The vorticity at which a superconducting disc nucleates in a non-uniform field

The linearized Ginzburg–Landau operator H = (−i∇ − A)² acts on the continuum disc r < 1, with ∂ψ/∂r = 0 at r = 1. The field is B = −2 + 4r², plus a line of 0.5 flux quanta at the centre, where ψ vanishes, so A_φ = 0.5/r − r + r³. Which angular factor e^(imφ) has the lowest level E, and what is E?

Bounds are rounded outwards (lower ones down, upper ones up). Gaps come from the printed numbers.

The enclosed flux is Φ = 0.5 − r² + r⁴ quanta, and sector m has the potential (m − Φ)²/r². Since 0.25 ≤ Φ ≤ 0.5, any m < 0 or m > 1 has a higher potential everywhere than the nearer of those two, and can't be lowest. Put x = r² and write the radial function as r^|m − 0.5| f(x). For f > 0 obeying the boundary conditions, a sector's lowest level lies within the range of Hf/f (Barta). When its numerator and denominator are expanded in x^j(1 − x)^(n − j), with n the larger degree, Hf/f is a weighted mean of the ratios of their coefficients. Numerical solutions suggest separating the sectors at 1.5.

m = 0: Hf = −4x f″ − 6f′ − (1 − 2x + 2x² − x³)f, with f′(1) = −(1/4)f(1).
  f = 11 − 4x + x², f′ = −4 + 2x,
  Hf/f = (13 + 6x − 31x² + 21x³ − 6x⁴ + x⁵)/(11 − 4x + x²).
The ratios are 13/11 ≈ 1.18, 71/51 ≈ 1.39, 123/95 ≈ 1.29, 94/89 ≈ 1.06, 32/42 ≈ 0.76, 4/8 ≈ 0.50, all below 1.5.

m = 1: Hf = −4x f″ − 6f′ + (1 − 2x² + x³)f, with f′(1) = −(1/4)f(1).
  f = 19 − 2x − x², f′ = −2 − 2x,
  Hf/f = (31 + 18x − 39x² + 23x³ − x⁵)/(19 − 2x − x²).
The ratios are 31/19 ≈ 1.63, 173/93 ≈ 1.86, 343/181 ≈ 1.90, 324/175 ≈ 1.85, 156/84 ≈ 1.86, 32/16 ≈ 2.00, all above 1.5.

So the ground state has m = 0. Polynomials fitted to flatten Hf/f about the numerical energies, checked exactly, for it and for m = 1, which lies about 0.865 higher:
degree | E ≥ | E ≤ | m = 1 level ≥ | ≤ | E's gap/splitting | seconds
3 | 0.961 | 1.045 | 1.832 | 1.908 | 0.097 | 0.009
4 | 1.0008 | 1.0072 | 1.8677 | 1.8706 | 0.0074 | 0.01
6 | 1.004054 | 1.004104 | 1.869158 | 1.869185 | 5.8e-5 | 0.01
8 | 1.00407887 | 1.00407918 | 1.869171719 | 1.869171797 | 3.6e-7 | 0.02

The candidate sectors' lowest levels are about 1.004 (m = 0) and 1.869 (m = 1).

The lowest sector as B is scaled, with the flux line fixed:
factor | m | lower | upper
0.3 | 0 | 1.2355 | 1.2356
0.55 | 0 | 1.1439 | 1.1440
0.85 | 0 | 1.0471 | 1.0472
1 | 0 | 1.0040 | 1.0041
1.1 | 0 | 0.9773 | 0.9774
So E is lower at factor 0.55 than at 0.3, although the field is stronger.